Building the Kantorovich potential of three electrons on 7 sites of a kagome lattice

A finite lattice model has three electrons, at most one per site. Along two unit vectors at 60°, the sites are A (1,0), B (0,1), C (1,1), D (2,1), E (1,2), F (0,3), G (1,3):

   A
  B C D
     E
    F G

The Coulomb pair energy 60/r is rounded to w = 60, 35, 30, 23, 20 at squared distances r² = 1, 3, 4, 7, 9. The mean occupations are ρ = A 0.5, B 0.3, C 0.3, D 0.4, E 0.5, F 0.5, G 0.5. A plan is a mixture of configurations (lists of occupied sites) with these means, and V is the least mean repulsion of any plan. No quantum state with these occupations has less.

The pair energies are
   B  C  D  E  F  G
A 60 60 35 30 23 20
B    60 30 35 30 23
C       60 60 35 30
D          60 30 35
E             60 60
F                60

Given any potential u on the sites, call a configuration's repulsion minus its sum of u its net energy. If c is the lowest of the 35 net energies, averaging gives V ≥ c + Σ u_i ρ_i. Start from the Hartree potential Σ_{j≠i} w_ij ρ_j, rounded: u = A 87, B 104, C 135, D 107, E 128, F 103, G 100. The lowest is BCG, with c = 113 − 104 − 135 − 100 = −226, so V ≥ −226 + 323.5 = 97.5.

If every lowest configuration has at most k electrons in a set S, but ρ(S) > k, raising u on S by δ gains δ(ρ(S) − k), until a fuller configuration ties. Each step scans many sets for an S with a large gain. It lists the configurations that are lowest, then one that ties with them soonest and its present net energy.
1. S = A has ρ = 0.5 but gets none from BCG. ACG has 1 there, at 110 − 87 − 135 − 100 = −212, so δ = 14. Now u = (101, 104, 135, 107, 128, 103, 100), c = −226, V ≥ 104.5.
2. S = E has ρ = 0.5 but gets none from ACG, BCG. AEF has 1 there, at 113 − 101 − 128 − 103 = −219, so δ = 7. Now u = (101, 104, 135, 107, 135, 103, 100), c = −226, V ≥ 108.
3. S = CDEFG has ρ = 2.2 but gets 2 from ACG, AEF, AEG, BCG. CDF has 3 there, at 125 − 135 − 107 − 103 = −220, so δ = 6. Now u = (101, 104, 141, 113, 141, 109, 106), c = −238, V ≥ 109.2.
4. S = ABD has ρ = 1.2 but gets at most 1 from ACG, AEF, AEG, BCG, CDF, CEG. BDF has 2 there, at 90 − 104 − 113 − 109 = −236, so δ = 2. Now u = (103, 106, 141, 115, 141, 109, 106), c = −240, V ≥ 109.6.

The lowest configurations can now be mixed into ρ, and such a plan attains the bound:
probability | configuration | repulsion | sum of u
0.4 | AEG | 30 + 20 + 60 = 110 | 350
0.2 | BDF | 30 + 30 + 30 = 90 | 330
0.2 | CDF | 60 + 35 + 30 = 125 | 365
0.1 | AEF | 30 + 23 + 60 = 113 | 353
0.1 | BCG | 60 + 23 + 30 = 113 | 353
Hence V = 0.4·110 + 0.2·90 + 0.2·125 + 0.1·113 + 0.1·113 = 109.6, which is 51.8 below the mean field, Σ_{i<j} w_ij ρ_i ρ_j = 161.4. Relative to that 51.8, the gap was 23% initially, 9.8% after step 1, 3.1% after step 2 and 0.77% after step 3.

An error in the potential leaves the bound valid, at this price:
change | a lowest configuration | change in c | change in Σ u_i ρ_i | loss
u_A + 5 | ACG | −5 | 2.5 | 2.5
u_A − 5 | BCG | 0 | −2.5 | 2.5
u_E + 5 | AEF | −5 | 2.5 | 2.5
u_E − 5 | ACG | 0 | −2.5 | 2.5
u_F + 5 | AEF | −5 | 2.5 | 2.5
u_F − 5 | ACG | 0 | −2.5 | 2.5
u_G + 5 | ACG | −5 | 2.5 | 2.5
u_G − 5 | AEF | 0 | −2.5 | 2.5